# Selected configuration interaction with a rigorous bound on everything left out: 5 electrons in 4 orbitals of the vinoxy radical with the three bonds at C1 each 16° out of plane

The vinoxy radical (C₂H₃O, SMILES [CH2]C=O, with its heavy atoms numbered from the left), with the three bonds at C1 each 16° out of plane. Bond lengths in Å: C2–O 1.23. We keep 5 electrons in 4 localized ROHF/cc-pVDZ orbitals of the doublet, and freeze the other 18. Filled in the mean field: 1 = σ(C2–O), 2 = p(O). Half filled: 3 = sp(C1). Empty: 4 = σ*(C2–O). The exchange integrals (pq|pq) listed below are rounded up, to keep the repulsion positive.

H = Σ h_pq E_pq + ½ Σ (pq|rs) (E_pq E_rs − δ_qr E_ps), where E_pq = a†_p↑ a_q↑ + a†_p↓ a_q↓. It is defined by these rounded integrals, in units of 5 millihartree, with h_pq = h_qp and (pq|rs) = (qp|rs) = (rs|pq). Any others are zero.
h11 = −736, h22 = −557, h33 = −309, h44 = −398, h12 = 3, h13 = −3, h14 = 73, h23 = 4, h24 = 2, h34 = 4
(11|11) = 183, (11|22) = 135, (11|33) = 59, (11|44) = 153, (22|22) = 151, (22|33) = 52, (22|44) = 120, (33|33) = 103, (33|44) = 61, (44|44) = 142
(12|12) = 15, (13|13) = 2, (14|14) = 36, (23|23) = 1, (24|24) = 7, (34|34) = 1
(11|13) = 1, (11|14) = −20, (11|23) = −2, (11|24) = −1, (11|34) = −1, (22|13) = 1, (22|14) = −32, (22|23) = −3, (22|34) = −1, (33|12) = −3, (33|13) = −1, (33|14) = 3, (33|23) = 2, (33|24) = −1, (44|13) = 1, (44|14) = −11, (44|23) = −1, (44|24) = −1, (44|34) = −1
(12|24) = −7, (13|14) = −1, (13|34) = −1, (14|23) = 1, (14|34) = 1

Proved bounds are rounded outwards, and the gaps between them come from the printed numbers. Means, estimates and other approximate numbers below are rounded one at a time, so a list of them can miss its exact total in the last digit, and one that shows as zero may just be small.

Let E be the lowest energy of 5 electrons with total spin 1/2. Diagonalizing H among a few configurations gives an upper bound, and second-order perturbation theory estimates what the others add. The aim is to turn that estimate into a lower bound, without using any matrix element between two of the others. Write n1 = E_11, T12 = E_12 + E_21 and so on.

## A cheap bound that depends only on the occupations

Let δn = n − (2, 2, 1, 0), and let X_pq be δn_p for p = q and T_pq for p < q. Let W = ½ Σ (pq|rs) X_pq X_rs, summed over p ≤ q and r ≤ s. Then H − W is a one-electron operator, which is h plus the mean field's Hartree potential, less its Hartree energy and the self-interaction ½ Σ (pr|rq) E_pq:
H − W = −1877 − 159 δn1 − 20 δn2 − 37.5 δn3 + 116 δn4 − 0.5 T13 − 8.5 T14 − 3.5 T23 − 0.5 T24 + T34
Completing the square on each T in W leaves a screened repulsion between the δn alone. Rounded, with its diagonal lowered until an exact Cholesky factorization shows that W − W′ is a sum of squares, it is
W′ = 84 δn1² + 58.5 δn2² + 47.5 δn3² + 68 δn4² + 114 δn1 δn2 + 63 δn1 δn3 + 145 δn1 δn4 + 59 δn2 δn3 + 109 δn2 δn4 + 63 δn3 δn4
Squaring a_p ± a_q and its adjoint shows that ±T_pq is at most n_p + n_q, at most 4 − n_p − n_q, and so at most 2. Bound each T in H − W by the first of these if the mean field puts fewer than two electrons in p and q, by the second if it puts more, and otherwise by 2. Then H ≥ M, where
M = −1900 − 158.5 δn1 − 16.5 δn2 − 34.5 δn3 + 115 δn4 + W′

From here on, write the occupations in a row, and measure energies from that of the mean-field determinant 2210, which is −1832. M is −68 there, so it is a poor bound by itself. But it is positive for most occupations, and only two of the 16 ways to occupy the orbitals with this spin have M ≤ 0:
2210: −68, 2120: −39

## Completing the square on the coupling

Let P project on some chosen occupations, with all their spin couplings, and Q on the rest. Take an energy L below the M of all the rest, and let D = Q (M − L) Q and C = Q H P. Then
H − L = (D + C)† D⁻¹ (D + C) + Q (H − M) Q + [P (H − L) P − C† D⁻¹ C].
The first two terms are nonnegative, so E ≥ L whenever the small matrix in brackets is. That matrix is second-order perturbation theory, with M in its denominators in place of the true energies. In each round below, the matrix in brackets was checked to be positive in exact arithmetic, and the upper bound, which is the lowest eigenvalue of PHP rounded up, was checked too. We stop if the two bounds differ by less than 1 millihartree plus 12% of the upper bound's size. Start with P as the occupations just listed.

## Round 1

P has two states. The upper bound is −0.01, and the highest L that works is −2.82. The lowest eigenvector x of the matrix in brackets has its main weights of about 1.00 on 2210.
For the main occupations outside P, the table shows the length v of the part of Hx that has them, the mean energy H̄ of that part, and how much it lowers the energy of x in perturbation theory and in the bound. The table has up to ten of them, those for which its last column is largest.

| occupations | v | H̄ | M | v²/(H̄ − L) | v²/(M − L) |
| --- | --- | --- | --- | --- | --- |
| 2201 | 1.00 | 195.0 | 134 | 0.01 | 0.01 |
| 2111 | 1.38 | 159.0 | 81 | 0.01 | 0.02 |
| 2012 | 7.00 | 357.0 | 265 | 0.14 | 0.18 |
| 1220 | 0.93 | 195.0 | 124.5 | 0.00 | 0.01 |
| 1211 | 1.40 | 270.8 | 212.5 | 0.01 | 0.01 |
| 1202 | 1.00 | 470.0 | 405.5 | 0.00 | 0.00 |
| 1121 | 2.43 | 399.8 | 246.5 | 0.01 | 0.02 |
| 0221 | 1.00 | 516.0 | 428 | 0.00 | 0.00 |
| 0212 | 35.99 | 596.0 | 507 | 2.16 | 2.54 |
| 0122 | 0.82 | 684.0 | 546 | 0.00 | 0.00 |

Summed over everything outside P, with unrounded values, the energy of x is lowered by about 2.35 in perturbation theory and by 2.80 in the bound.
In the table, the difference is largest for 0212, so move that into P.

## Round 2

P has three states. The upper bound is −2.18, and the highest L that works is −2.41. The lowest eigenvector x of the matrix in brackets has its main weights of about 1.00 on 2210.

Summed over everything outside P, with unrounded values, the energy of x is lowered by about 0.16 in perturbation theory and by 0.22 in the bound.
The two bounds are now close, so stop here.

## Result

So −1834.41 ≤ E ≤ −1834.18 is proved for this Hamiltonian. The window is 0.23 wide (about 1.1 millihartree), against the 2.18 by which the upper bound lies below the mean-field determinant. Diagonalizing in floating point gives E ≈ −1834.34, which isn't part of the proof.

# The same method for 6 electrons in 5 orbitals of azetidine

Azetidine (C₃H₇N, SMILES C1CNC1, with its heavy atoms numbered from the left). Bond lengths in Å: C1–C4 1.53; C4–H10 1.10. We keep 6 electrons in 5 localized RHF/6-31G orbitals, and freeze the other 26. Filled in the mean field: 1 = σ(C1–C4), 2 = σ(C4–H10), 3 = sp(N). Empty: 4 = σ*(C1–C4), 5 = σ*(C4–H10). The exchange integrals (pq|pq) listed below are rounded up, to keep the repulsion positive.

H = Σ h_pq E_pq + ½ Σ (pq|rs) (E_pq E_rs − δ_qr E_ps), where E_pq = a†_p↑ a_q↑ + a†_p↓ a_q↓. It is defined by these rounded integrals, in units of 5 millihartree, with h_pq = h_qp and (pq|rs) = (qp|rs) = (rs|pq). Any others are zero.
h11 = −538, h22 = −528, h33 = −440, h44 = −364, h55 = −356, h12 = −26, h13 = 5, h14 = 48, h15 = −5, h23 = 13, h24 = 9, h25 = −50, h34 = −1, h35 = 2, h45 = 3
(11|11) = 135, (11|22) = 80, (11|33) = 54, (11|44) = 123, (11|55) = 82, (22|22) = 138, (22|33) = 50, (22|44) = 82, (22|55) = 127, (33|33) = 144, (33|44) = 53, (33|55) = 52, (44|44) = 122, (44|55) = 84, (55|55) = 127
(12|12) = 4, (13|13) = 1, (14|14) = 31, (15|15) = 4, (23|23) = 1, (24|24) = 5, (25|25) = 32, (34|34) = 1, (35|35) = 2, (45|45) = 5
(11|12) = 3, (11|13) = −1, (11|14) = −1, (11|15) = 1, (11|23) = −1, (11|24) = −6, (11|25) = 19, (11|34) = 1, (11|35) = −2, (11|45) = −1, (22|12) = 4, (22|13) = −1, (22|14) = −20, (22|15) = 5, (22|23) = 1, (22|24) = −1, (22|35) = −5, (22|45) = −2, (33|12) = −1, (33|13) = 1, (33|14) = −5, (33|15) = −2, (33|23) = −1, (33|24) = 1, (33|25) = 8, (33|34) = −1, (33|35) = 9, (33|45) = 2, (44|12) = 2, (44|13) = −1, (44|23) = −1, (44|24) = −5, (44|25) = 20, (44|34) = 1, (44|35) = −2, (55|12) = 3, (55|13) = −1, (55|14) = −21, (55|15) = 3, (55|23) = 1, (55|25) = −1, (55|35) = −5, (55|45) = −1
(12|14) = −2, (12|15) = 3, (12|24) = −3, (12|25) = 1, (12|45) = −3, (14|15) = −1, (14|24) = −1, (14|25) = −9, (14|35) = 1, (14|45) = −1, (15|24) = −3, (15|25) = −1, (15|45) = −4, (23|25) = −2, (24|25) = −1, (24|45) = 4, (25|35) = 1, (25|45) = 1

Let E be the lowest energy of 6 electrons with total spin 0.

## A cheap bound that depends only on the occupations

Let δn = n − (2, 2, 2, 0, 0), and let X_pq be δn_p for p = q and T_pq for p < q. Let W = ½ Σ (pq|rs) X_pq X_rs, summed over p ≤ q and r ≤ s. Then H − W is a one-electron operator, which is h plus the mean field's Hartree potential, less its Hartree energy and the self-interaction ½ Σ (pr|rq) E_pq:
H − W = −1946 − 87.5 δn1 − 82 δn2 − 18.5 δn3 + 70 δn4 + 81 δn5 − 16.5 T12 + 3 T13 + T15 + 10.5 T23 + 0.5 T24 + T25 − T34 + 5 T35 + 2.5 T45
Completing the square on each T in W leaves a screened repulsion between the δn alone. Rounded, with its diagonal lowered until an exact Cholesky factorization shows that W − W′ is a sum of squares, it is
W′ = 52.5 δn1² + 51.5 δn2² + 47 δn3² + 46 δn4² + 49 δn5² + 72 δn1 δn2 + 65 δn1 δn3 + 94 δn1 δn4 + 78 δn1 δn5 + 73 δn2 δn3 + 76 δn2 δn4 + 98 δn2 δn5 + 64 δn3 δn4 + 73 δn3 δn5 + 81 δn4 δn5
Squaring a_p ± a_q and its adjoint shows that ±T_pq is at most n_p + n_q, at most 4 − n_p − n_q, and so at most 2. Bound each T in H − W by the first of these if the mean field puts fewer than two electrons in p and q, by the second if it puts more, and otherwise by 2. Then H ≥ M, where
M = −1963 − 68 δn1 − 55 δn2 − 5 δn3 + 67.5 δn4 + 78.5 δn5 + W′

From here on, write the occupations in a row, and measure energies from that of the mean-field determinant 22200, which is −1871. M is −92 there, so it is a poor bound by itself. But it is positive for most occupations, and only one of the 45 ways to occupy the orbitals with this spin has M ≤ 0:
22200: −92

## Completing the square on the coupling

In each round below, the matrix in brackets was checked to be positive in exact arithmetic, and the upper bound, which is the lowest eigenvalue of PHP rounded up, was checked too. Start with P as the occupations just listed.

## Round 1

P has one state. The upper bound is 0.00, and the highest L that works is −11.51. The lowest eigenvector x of the matrix in brackets has its main weights of about 1.00 on 22200.

| occupations | v | H̄ | M | v²/(H̄ − L) | v²/(M − L) |
| --- | --- | --- | --- | --- | --- |
| 22101 | 1.41 | 170.0 | 14.5 | 0.01 | 0.08 |
| 22002 | 2.00 | 503.0 | 167 | 0.01 | 0.02 |
| 21201 | 1.41 | 200.0 | 44 | 0.01 | 0.04 |
| 20220 | 5.00 | 442.0 | 239 | 0.06 | 0.10 |
| 20202 | 32.00 | 347.0 | 185 | 2.86 | 5.21 |
| 12201 | 1.41 | 194.0 | 78 | 0.01 | 0.02 |
| 12111 | 2.00 | 366.5 | 158.5 | 0.01 | 0.02 |
| 11211 | 15.87 | 382.4 | 183 | 0.64 | 1.29 |
| 02220 | 31.00 | 337.0 | 197 | 2.76 | 4.61 |
| 02202 | 4.00 | 478.0 | 295 | 0.03 | 0.05 |

Summed over everything outside P, with unrounded values, the energy of x is lowered by about 6.42 in perturbation theory and by 11.50 in the bound.
In the table, the difference is largest for 20202, 11211 and 02220, so move those into P.

## Round 2

P has five states. The upper bound is −6.20, and the highest L that works is −6.84. The lowest eigenvector x of the matrix in brackets has its main weights of about 0.98 on 22200.

Summed over everything outside P, with unrounded values, the energy of x is lowered by about 0.28 in perturbation theory and by 0.64 in the bound.
The two bounds are now close, so stop here.

## Result

So −1877.84 ≤ E ≤ −1877.20 is proved for this Hamiltonian. The window is 0.64 wide (about 3.2 millihartree), against the 6.2 by which the upper bound lies below the mean-field determinant. Diagonalizing in floating point gives E ≈ −1877.49, which isn't part of the proof.

# The same method for 6 electrons in 5 orbitals of thietane

Thietane (C₃H₆S, SMILES C1CSC1, with its heavy atoms numbered from the left). Bond lengths in Å: S–C4 1.83; C4–H10 1.09. We keep 6 electrons in 5 localized RHF/6-31G* orbitals, and freeze the other 34. Filled in the mean field: 1 = σ(C4–H10), 2 = σ(S–C4), 3 = p(S). Empty: 4 = σ*(S–C4), 5 = σ*(C4–H10). The exchange integrals (pq|pq) listed below are rounded up, to keep the repulsion positive.

H = Σ h_pq E_pq + ½ Σ (pq|rs) (E_pq E_rs − δ_qr E_ps), where E_pq = a†_p↑ a_q↑ + a†_p↓ a_q↓. It is defined by these rounded integrals, in millihartree, with h_pq = h_qp and (pq|rs) = (qp|rs) = (rs|pq). Any others are zero.
h11 = −2579, h22 = −2752, h33 = −2019, h44 = −2029, h55 = −1680, h12 = −135, h13 = −43, h14 = 81, h15 = −199, h23 = −23, h24 = 103, h25 = −38, h34 = −3, h35 = −17, h45 = 45
(11|11) = 700, (11|22) = 380, (11|33) = 226, (11|44) = 390, (11|55) = 641, (22|22) = 606, (22|33) = 385, (22|44) = 517, (22|55) = 383, (33|33) = 465, (33|44) = 364, (33|55) = 226, (44|44) = 497, (44|55) = 394, (55|55) = 640
(12|12) = 16, (13|13) = 2, (14|14) = 22, (15|15) = 157, (23|23) = 24, (24|24) = 129, (25|25) = 15, (34|34) = 19, (35|35) = 3, (45|45) = 21
(11|12) = 15, (11|13) = −9, (11|14) = −3, (11|15) = 3, (11|23) = 12, (11|24) = −110, (11|25) = 22, (11|34) = 1, (11|35) = 17, (11|45) = −7, (22|12) = 21, (22|13) = 10, (22|14) = −28, (22|15) = 80, (22|24) = −30, (22|25) = 5, (22|35) = 4, (22|45) = −7, (33|12) = 5, (33|13) = 4, (33|14) = −16, (33|15) = 24, (33|24) = 75, (33|25) = −2, (33|35) = −13, (33|45) = −5, (44|12) = 14, (44|13) = 5, (44|14) = −18, (44|15) = 90, (44|24) = −47, (44|25) = 2, (44|35) = 1, (55|12) = 9, (55|13) = −8, (55|15) = −8, (55|23) = 8, (55|24) = −114, (55|25) = 16, (55|35) = 18, (55|45) = −1
(12|13) = 2, (12|14) = −16, (12|15) = 8, (12|23) = 6, (12|24) = −9, (12|25) = 12, (12|34) = 2, (12|45) = −14, (13|14) = −2, (13|15) = 6, (13|23) = −1, (13|34) = −1, (14|15) = −6, (14|23) = −2, (14|25) = −13, (14|45) = 18, (15|23) = −3, (15|24) = −44, (15|25) = −5, (15|34) = −1, (15|35) = −4, (15|45) = 7, (23|25) = 5, (23|34) = 18, (23|35) = −1, (23|45) = −5, (24|25) = −4, (24|35) = −9, (24|45) = −3, (25|35) = 1, (25|45) = −16, (34|35) = −1, (34|45) = −1

Let E be the lowest energy of 6 electrons with total spin 0.

## A cheap bound that depends only on the occupations

Let δn = n − (2, 2, 2, 0, 0), and let X_pq be δn_p for p = q and T_pq for p < q. Let W = ½ Σ (pq|rs) X_pq X_rs, summed over p ≤ q and r ≤ s. Then H − W is a one-electron operator, which is h plus the mean field's Hartree potential, less its Hartree energy and the self-interaction ½ Σ (pr|rq) E_pq:
H − W = −9394 − 415.5 δn1 − 405 δn2 − 123.5 δn3 + 169 δn4 + 402 δn5 − 68 T12 − 31.5 T13 − T14 + 2.5 T15 − 0.5 T23 + 18.5 T24 − 0.5 T25 − 8.5 T35 + 13 T45
Completing the square on each T in W leaves a screened repulsion between the δn alone. Rounded, with its diagonal lowered until an exact Cholesky factorization shows that W − W′ is a sum of squares, it is
W′ = 228 δn1² + 248.5 δn2² + 182 δn3² + 205 δn4² + 210 δn5² + 372 δn1 δn2 + 329 δn1 δn3 + 356 δn1 δn4 + 416 δn1 δn5 + 362 δn2 δn3 + 435 δn2 δn4 + 373 δn2 δn5 + 344 δn3 δn4 + 328 δn3 δn5 + 359 δn4 δn5
Squaring a_p ± a_q and its adjoint shows that ±T_pq is at most n_p + n_q, at most 4 − n_p − n_q, and so at most 2. Bound each T in H − W by the first of these if the mean field puts fewer than two electrons in p and q, by the second if it puts more, and otherwise by 2. Then H ≥ M, where
M = −9456 − 316 δn1 − 336.5 δn2 − 91.5 δn3 + 156 δn4 + 389 δn5 + W′

From here on, write the occupations in a row, and measure energies from that of the mean-field determinant 22200, which is −9049. M is −407 there, so it is a poor bound by itself. But it is positive for most occupations, and only two of the 45 ways to occupy the orbitals with this spin have M ≤ 0:
22200: −407, 22110: −116.5

## Completing the square on the coupling

In each round below, the matrix in brackets was checked to be positive in exact arithmetic, and the upper bound, which is the lowest eigenvalue of PHP rounded up, was checked too. Start with P as the occupations just listed.

## Round 1

P has two states. The upper bound is 0.0, and the highest L that works is −54.6. The lowest eigenvector x of the matrix in brackets has its main weights of about 1.00 on 22200.

| occupations | v | H̄ | M | v²/(H̄ − L) | v²/(M − L) |
| --- | --- | --- | --- | --- | --- |
| 22020 | 19.0 | 946 | 260 | 0.4 | 1.1 |
| 21111 | 18.0 | 1550 | 652.5 | 0.2 | 0.5 |
| 20220 | 129.0 | 1291 | 652 | 12.4 | 23.6 |
| 20202 | 15.0 | 2346 | 1386 | 0.1 | 0.2 |
| 12102 | 5.7 | 1627 | 869.5 | 0.0 | 0.0 |
| 11211 | 78.3 | 1703 | 833 | 3.5 | 6.9 |
| 11202 | 7.1 | 1791 | 1134 | 0.0 | 0.0 |
| 02220 | 22.0 | 1737 | 845 | 0.3 | 0.5 |
| 02211 | 8.5 | 1590 | 912 | 0.0 | 0.1 |
| 02202 | 157.0 | 1750 | 1091 | 13.7 | 21.5 |

Summed over everything outside P, with unrounded values, the energy of x is lowered by about 30.6 in perturbation theory and by 54.5 in the bound.
In the table, the difference is largest for 20220, 11211 and 02202, so move those into P.

## Round 2

P has six states. The upper bound is −29.1, and the highest L that works is −32.2. The lowest eigenvector x of the matrix in brackets has its main weights of about 0.98 on 22200.

Summed over everything outside P, with unrounded values, the energy of x is lowered by about 1.4 in perturbation theory and by 3.0 in the bound.
The two bounds are now close, so stop here.

## Result

So −9081.2 ≤ E ≤ −9078.1 is proved for this Hamiltonian. The window is 3.1 millihartree wide, against the 29.1 by which the upper bound lies below the mean-field determinant. Diagonalizing in floating point gives E ≈ −9079.6, which isn't part of the proof.

# The same method for 5 electrons in 5 orbitals of Co(CO)Cl⁻

Co(CO)Cl⁻, linear at the metal. It lies along z. We keep 5 electrons in 5 localized ROHF/def2-SVP orbitals of the doublet, and freeze the other 54. Filled in the mean field: 1 = sp(C), 2 = sd(Co). Half filled: 3 = dx²−y²(Co). Empty: 4 = sd′(Co), 5 = outer s(Co). Outer orbitals lie beyond the valence shells. The exchange integrals (pq|pq) listed below are rounded up, to keep the repulsion positive.

H = Σ h_pq E_pq + ½ Σ (pq|rs) (E_pq E_rs − δ_qr E_ps), where E_pq = a†_p↑ a_q↑ + a†_p↓ a_q↓. It is defined by these rounded integrals, in millihartree, with h_pq = h_qp and (pq|rs) = (qp|rs) = (rs|pq). Any others are zero.
h11 = −2171, h22 = −1516, h33 = −2079, h44 = −1480, h55 = −720, h12 = 110, h14 = −41, h15 = 2, h24 = 469, h25 = 333, h45 = −56
(11|11) = 662, (11|22) = 302, (11|33) = 368, (11|44) = 361, (11|55) = 218, (22|22) = 374, (22|33) = 519, (22|44) = 412, (22|55) = 249, (33|33) = 956, (33|44) = 618, (33|55) = 310, (44|44) = 499, (44|55) = 271, (55|55) = 202
(12|12) = 12, (13|13) = 2, (14|14) = 47, (15|15) = 5, (23|23) = 20, (24|24) = 113, (25|25) = 36, (34|34) = 25, (35|35) = 6, (45|45) = 18
(11|12) = −28, (11|14) = −84, (11|15) = 18, (11|24) = −58, (11|25) = −54, (11|45) = −24, (22|12) = −31, (22|14) = 39, (22|15) = −2, (22|24) = −122, (22|25) = −86, (33|12) = −59, (33|14) = 78, (33|15) = −4, (33|24) = −244, (33|25) = −145, (33|45) = 9, (44|12) = −47, (44|14) = 41, (44|15) = 2, (44|24) = −172, (44|25) = −98, (44|45) = −3, (55|12) = −13, (55|14) = 15, (55|15) = −2, (55|24) = −48, (55|25) = −40, (55|45) = −12
(12|14) = −5, (12|15) = −1, (12|24) = 29, (12|25) = 12, (12|45) = −2, (13|23) = −2, (13|34) = 4, (14|15) = −10, (14|24) = −36, (14|25) = −14, (14|45) = 9, (15|24) = −1, (15|25) = 1, (15|45) = 1, (23|34) = −16, (23|35) = −8, (24|25) = 47, (24|45) = −14, (25|45) = −1, (34|35) = 2

Let E be the lowest energy of 5 electrons with total spin 1/2.

## A cheap bound that depends only on the occupations

Let δn = n − (2, 2, 1, 0, 0), and let X_pq be δn_p for p = q and T_pq for p < q. Let W = ½ Σ (pq|rs) X_pq X_rs, summed over p ≤ q and r ≤ s. Then H − W is a one-electron operator, which is h plus the mean field's Hartree potential, less its Hartree energy and the self-interaction ½ Σ (pr|rq) E_pq:
H − W = −5708.5 − 239 δn1 + 77.5 δn2 + 146.5 δn3 + 333 δn4 + 390.5 δn5 − 19 T12 − 48.5 T14 + 11.5 T15 + 23 T24 − 17.5 T25 − 107 T45
Completing the square on each T in W leaves a screened repulsion between the δn alone. Rounded, with its diagonal lowered until an exact Cholesky factorization shows that W − W′ is a sum of squares, it is
W′ = 120.5 δn1² + 81.5 δn2² + 151.5 δn3² + 86.5 δn4² + 72.5 δn5² + 184 δn1 δn2 + 161 δn1 δn3 + 184 δn1 δn4 + 156 δn1 δn5 + 159 δn2 δn3 + 164 δn2 δn4 + 149 δn2 δn5 + 169 δn3 δn4 + 146 δn3 δn5 + 153 δn4 δn5
Squaring a_p ± a_q and its adjoint shows that ±T_pq is at most n_p + n_q, at most 4 − n_p − n_q, and so at most 2. Bound each T in H − W by the first of these if the mean field puts fewer than two electrons in p and q, by the second if it puts more, and otherwise by 2. Then H ≥ M, where
M = −5909.5 − 220 δn1 + 96.5 δn2 + 146.5 δn3 + 226 δn4 + 283.5 δn5 + W′

From here on, write the occupations in a row, and measure energies from that of the mean-field determinant 22100, which is −5481. M is −428.5 there, so it is a poor bound by itself. But it is positive for most occupations, and only 14 of the 51 ways to occupy the orbitals with this spin have M ≤ 0:
22100: −428.5, 22010: −280, 22001: −213.5, 21200: −304.5, 21110: −295, 21101: −236.5, 21020: −147.5, 21011: −86, 21002: −12.5, 20210: −162, 20201: −111.5, 20120: −153.5, 20111: −100, 20102: −34.5

## Completing the square on the coupling

In each round below, the matrix in brackets was checked to be positive in exact arithmetic, and the upper bound, which is the lowest eigenvalue of PHP rounded up, was checked too. Start with P as the occupations just listed.

## Round 1

P has 18 states. The upper bound is −46.5, and the highest L that works is −67.3. The lowest eigenvector x of the matrix in brackets has its main weights of about 0.86 on 22100, 0.04 on 21110, 0.05 on 20120 and 0.03 on 20111.

| occupations | v | H̄ | M | v²/(H̄ − L) | v²/(M − L) |
| --- | --- | --- | --- | --- | --- |
| 12110 | 18.6 | 775 | 40.5 | 0.4 | 3.2 |
| 12101 | 7.5 | 824 | 112 | 0.1 | 0.3 |
| 11120 | 56.5 | 1045 | 183 | 2.9 | 12.8 |
| 11111 | 23.1 | 1057 | 249.5 | 0.5 | 1.7 |
| 10121 | 2.3 | 1352 | 395 | 0.0 | 0.0 |
| 02120 | 40.5 | 1934 | 555.5 | 0.8 | 2.6 |
| 02111 | 15.1 | 1937 | 635 | 0.1 | 0.3 |
| 02102 | 3.8 | 2062 | 726.5 | 0.0 | 0.0 |
| 01121 | 6.9 | 2205 | 781.5 | 0.0 | 0.1 |
| 00122 | 7.0 | 2576 | 1017.5 | 0.0 | 0.0 |

Summed over everything outside P, with unrounded values, the energy of x is lowered by about 4.8 in perturbation theory and by 21.1 in the bound.
In the table, the difference is largest for 12110 and 11120, so move those into P.

## Round 2

P has 22 states. The upper bound is −49.6, and the highest L that works is −56.6. The lowest eigenvector x of the matrix in brackets has its main weights of about 0.87 on 22100, 0.03 on 21110, 0.05 on 20120 and 0.03 on 20111.

| occupations | v | H̄ | M | v²/(H̄ − L) | v²/(M − L) |
| --- | --- | --- | --- | --- | --- |
| 12101 | 7.3 | 824 | 112 | 0.1 | 0.3 |
| 11111 | 30.9 | 1041 | 249.5 | 0.9 | 3.1 |
| 11102 | 1.9 | 1158 | 328 | 0.0 | 0.0 |
| 10121 | 4.4 | 1358 | 395 | 0.0 | 0.0 |
| 10112 | 2.3 | 1400 | 468.5 | 0.0 | 0.0 |
| 02120 | 46.8 | 1934 | 555.5 | 1.1 | 3.6 |
| 02111 | 15.0 | 1935 | 635 | 0.1 | 0.3 |
| 02102 | 3.8 | 2062 | 726.5 | 0.0 | 0.0 |
| 01121 | 6.5 | 2204 | 781.5 | 0.0 | 0.1 |
| 00122 | 7.3 | 2576 | 1017.5 | 0.0 | 0.0 |

Summed over everything outside P, with unrounded values, the energy of x is lowered by about 2.2 in perturbation theory and by 7.5 in the bound.
In the table, the difference is largest for 11111 and 02120, so move those into P.

## Round 3

P has 28 states. The upper bound is −51.2, and the highest L that works is −52.2. The lowest eigenvector x of the matrix in brackets has its main weights of about 0.87 on 22100, 0.03 on 21110, 0.05 on 20120 and 0.03 on 20111.

Summed over everything outside P, with unrounded values, the energy of x is lowered by about 0.3 in perturbation theory and by 1.0 in the bound.
The two bounds are now close, so stop here.

## Result

So −5533.2 ≤ E ≤ −5532.2 is proved for this Hamiltonian. The window is 1.0 millihartree wide, against the 51.2 by which the upper bound lies below the mean-field determinant. Diagonalizing in floating point gives E ≈ −5532.5, which isn't part of the proof.